Cluster expansion of a lattice gas on the breathing pyrochlore lattice: how to share the energy among clusters

The infinite breathing pyrochlore lattice has sites (0,0,0), (2,2,0), (2,0,2), (0,2,2), repeated with periods (5,5,0), (5,0,5) and (0,5,5), with metric R² = x² + y² + z². Each site has an occupation n = 0 or 1, and H = Σ V nᵢnⱼ + Σ W nᵢnⱼnₖ + Σ Y nᵢnⱼnₖnₗ − Σ μ nᵢ, counting each pair once, with couplings labelled by symmetry class. W acts on every image of the equilateral triangle (0,0,0), (2,2,0), (2,0,2) (1 per site). Y acts on every image of the regular tetrahedron (0,0,0), (2,2,0), (2,0,2), (0,2,2) (1/4 per site).

class | R² | example | pairs per site
1 | 8 | (0,0,0) to (2,2,0) | 3/2
2 | 18 | (−3,−3,0) to (0,0,0) | 3/2

Bound the ground-state energy per site, E₀, for (V₁, V₂, W, Y, μ) = (3, 2, 2, 1, 11), (5, 3, 1, −2, 21) and (5, −3, −1, 2, 3).

With spatial averages θ = ⟨n⟩, P = ⟨nᵢnⱼ⟩, T = ⟨nᵢnⱼnₖ⟩ and U = ⟨nᵢnⱼnₖnₗ⟩, the energy per site is E = (3/2)V₁P₁ + (3/2)V₂P₂ + WT + (1/4)YU − μθ. If a cluster's energy ε averages to E over its symmetry images, then E₀ ≥ min ε. Equal shares divide each coefficient by the number of such terms in the cluster. Optimized shares, from a linear program, move weight between terms that are congruent under the lattice's symmetries. Consistent marginals also allow differences of congruent products that are not in H, which average to zero too. Every bound is checked exactly on all states. The clusters need not be nested, and a site's letter also stands for its value.

sites | cluster | terms in θ, P₁, P₂, T, U | states up to symmetry
7 | a (0,−3,−3), b (−3,0,−3), c (−3,−3,0), d (0,0,0), e (2,2,0), f (2,0,2), g (0,2,2) | 7, 6, 6, 4, 1 | 40
8 | a (−5,−5,0), b (−3,−3,0), c (0,0,0), d (2,2,0), e (−3,−5,2), f (−5,−3,2), g (2,0,2), k (0,2,2) | 8, 12, 1, 8, 2 | 88
10 | a (0,−3,−3), b (−3,0,−3), c (−5,−5,0), d (−3,−3,0), e (0,0,0), f (2,2,0), g (−3,−5,2), k (−5,−3,2), l (2,0,2), m (0,2,2) | 10, 12, 6, 8, 2 | 312
12 | a (−5,0,−5), b (−3,2,−5), c (−3,0,−3), d (−5,2,−3), e (0,0,0), f (2,2,0), g (−5,5,0), k (−3,7,0), l (2,0,2), m (0,2,2), o (−3,5,2), p (−5,7,2) | 12, 18, 3, 12, 3 | 752

The 7-site cluster can be checked by hand. The table below lists its states up to symmetry, with their sums of the terms in θ, P₁, P₂, T, U, and their energies.
For (3, 2, 2, 1, 11), equal shares for (θ, P₁, P₂, T, U) are (−11/7, 3/4, 1/2, 1/2, 1/4), which gives ε₁ ≥ −157/28. Adding −(5/28)(e + f + g) − (33/28)d + (4/7)(a + b + c), which averages to 0, gives ε₁′ ≥ −17/4.
For (5, 3, 1, −2, 21), equal shares are (−3, 5/4, 3/4, 1/4, −1/2), which gives ε₂ ≥ −47/4. Adding −(3/4)(ad + bd + cd) + (3/4)(ab + ac + bc), which averages to 0, gives ε₂′ ≥ −19/2.
For (5, −3, −1, 2, 3), equal shares are (−3/7, 5/4, −3/4, −1/4, 1/2), which gives ε₃ ≥ −87/14. Adding −(81/56)(e + f + g) + (81/56)(a + b + c), which averages to 0, gives ε₃′ ≥ −5/2.

abcdefg | sums of its terms | 28ε₁ | 4ε₁′ | 4ε₂ | 4ε₂′ | 28ε₃ | 56ε₃′
0000000 | 0, 0, 0, 0, 0 | 0 | 0 | 0 | 0 | 0 | 0
0000001 | 1, 0, 0, 0, 0 | −44 | −7 | −12 | −12 | −12 | −105
0000011 | 2, 1, 0, 0, 0 | −67 | −11 | −19 | −19 | 11 | −140
0000111 | 3, 3, 0, 1, 0 | −55 | −10 | −20 | −20 | 62 | −119
0001000 | 1, 0, 0, 0, 0 | −44 | −11 | −12 | −12 | −12 | −24
0001001 | 2, 1, 0, 0, 0 | −67 | −15 | −19 | −19 | 11 | −59
0001011 | 3, 3, 0, 1, 0 | −55 | −14 | −20 | −20 | 62 | −38
0001111 | 4, 6, 0, 4, 1 | 13 | −5 | −16 | −16 | 148 | 53
0010000 | 1, 0, 0, 0, 0 | −44 | −4 | −12 | −12 | −12 | 57
0010001 | 2, 0, 0, 0, 0 | −88 | −11 | −24 | −24 | −24 | −48
0010011 | 3, 1, 0, 0, 0 | −111 | −15 | −31 | −31 | −1 | −83
0010100 | 2, 0, 0, 0, 0 | −88 | −11 | −24 | −24 | −24 | −48
0010101 | 3, 1, 0, 0, 0 | −111 | −15 | −31 | −31 | −1 | −83
0010111 | 4, 3, 0, 1, 0 | −99 | −14 | −32 | −32 | 50 | −62
0011000 | 2, 0, 1, 0, 0 | −74 | −13 | −21 | −24 | −45 | −9
0011001 | 3, 1, 1, 0, 0 | −97 | −17 | −28 | −31 | −22 | −44
0011011 | 4, 3, 1, 1, 0 | −85 | −16 | −29 | −32 | 29 | −23
0011100 | 3, 1, 1, 0, 0 | −97 | −17 | −28 | −31 | −22 | −44
0011101 | 4, 3, 1, 1, 0 | −85 | −16 | −29 | −32 | 29 | −23
0011111 | 5, 6, 1, 4, 1 | −17 | −7 | −25 | −28 | 115 | 68
0110000 | 2, 0, 1, 0, 0 | −74 | −6 | −21 | −18 | −45 | 72
0110001 | 3, 0, 1, 0, 0 | −118 | −13 | −33 | −30 | −57 | −33
0110010 | 3, 0, 1, 0, 0 | −118 | −13 | −33 | −30 | −57 | −33
0110011 | 4, 1, 1, 0, 0 | −141 | −17 | −40 | −37 | −34 | −68
0110110 | 4, 1, 1, 0, 0 | −141 | −17 | −40 | −37 | −34 | −68
0110111 | 5, 3, 1, 1, 0 | −129 | −16 | −41 | −38 | 17 | −47
0111000 | 3, 0, 3, 0, 0 | −90 | −13 | −27 | −30 | −99 | −36
0111001 | 4, 1, 3, 0, 0 | −113 | −17 | −34 | −37 | −76 | −71
0111010 | 4, 1, 3, 0, 0 | −113 | −17 | −34 | −37 | −76 | −71
0111011 | 5, 3, 3, 1, 0 | −101 | −16 | −35 | −38 | −25 | −50
0111110 | 5, 3, 3, 1, 0 | −101 | −16 | −35 | −38 | −25 | −50
0111111 | 6, 6, 3, 4, 1 | −33 | −7 | −31 | −34 | 61 | 41
1110000 | 3, 0, 3, 0, 0 | −90 | −6 | −27 | −18 | −99 | 45
1110001 | 4, 0, 3, 0, 0 | −134 | −13 | −39 | −30 | −111 | −60
1110011 | 5, 1, 3, 0, 0 | −157 | −17 | −46 | −37 | −88 | −95
1110111 | 6, 3, 3, 1, 0 | −145 | −16 | −47 | −38 | −37 | −74
1111000 | 4, 0, 6, 0, 0 | −92 | −11 | −30 | −30 | −174 | −105
1111001 | 5, 1, 6, 0, 0 | −115 | −15 | −37 | −37 | −151 | −140
1111011 | 6, 3, 6, 1, 0 | −103 | −14 | −38 | −38 | −100 | −119
1111111 | 7, 6, 6, 4, 1 | −35 | −5 | −34 | −34 | −14 | −28

For (3, 2, 2, 1, 11), take particles only where x ≡ 2 mod 5 (4-site cell, space group Imm2). Its moments (θ, P₁, P₂, T, U) are (1/2, 1/6, 1/6, 0, 0), so E₀ ≤ −17/4. The table gives a lowest state of each cluster under equal shares, and its lower bounds. Gaps, in brackets, are relative to the ordering energy (a uniformly random configuration’s energy minus this one’s), −215/64 + 17/4 = 57/64. Consistent marginals gain nothing over optimized shares on these clusters.

sites | lowest state | equal | optimized
7 | 1110011 | −157/28 (152%) | −17/4
8 | 01011111 | −11/2 (140%) | −19/4 (56%)
10 | 1110011111 | −111/20 (146%) | −17/4
12 | 110111011011 | −11/2 (140%) | −19/4 (56%)

So E₀ = −17/4. On 7 sites equal shares pick 1110011, which, averaged over the cluster's symmetries, gives ⟨d⟩ = 0 but ⟨e⟩ = 2/3, although these are congruent.

For (5, 3, 1, −2, 21), take vacancies only where x + z ≡ 4 mod 5 (4-site cell, space group R3m). Its moments are (3/4, 1/2, 1/2, 1/4, 0), so E₀ ≤ −19/2. Gaps, in brackets, are relative to the ordering energy, −237/32 + 19/2 = 67/32. Consistent marginals gain nothing over optimized shares on these clusters.

sites | lowest state | equal | optimized
7 | 1110111 | −47/4 (107%) | −19/2
8 | 10111111 | −99/8 (137%) | −19/2
10 | 1110011111 | −241/20 (122%) | −19/2
12 | 110111011011 | −47/4 (107%) | −19/2

So E₀ = −19/2. On 7 sites equal shares pick 1110111, which gives ⟨ab⟩ = 1 but ⟨ad⟩ = 0.

For (5, −3, −1, 2, 3), take particles only where y ≡ 0, 7 mod 10 (8-site cell, space group P-4m2). Its moments are (1/2, 1/6, 1/2, 0, 0), so E₀ ≤ −5/2. Gaps, in brackets, are relative to the ordering energy, −27/32 + 5/2 = 53/32. Consistent marginals gain nothing over optimized shares on these clusters.

sites | lowest state | equal | optimized
7 | 1111000 | −87/14 (224%) | −5/2
8 | 01100000 | −21/4 (166%) | −5/2
10 | 1101100000 | −57/10 (193%) | −5/2
12 | 001110100110 | −19/4 (136%) | −5/2

So E₀ = −5/2. On 7 sites equal shares pick 1111000, which gives ⟨a⟩ = 1 but ⟨e⟩ = 0.

The linear programs for the two largest clusters took 0.1 s on 10 sites and 0.3 s on 12 sites.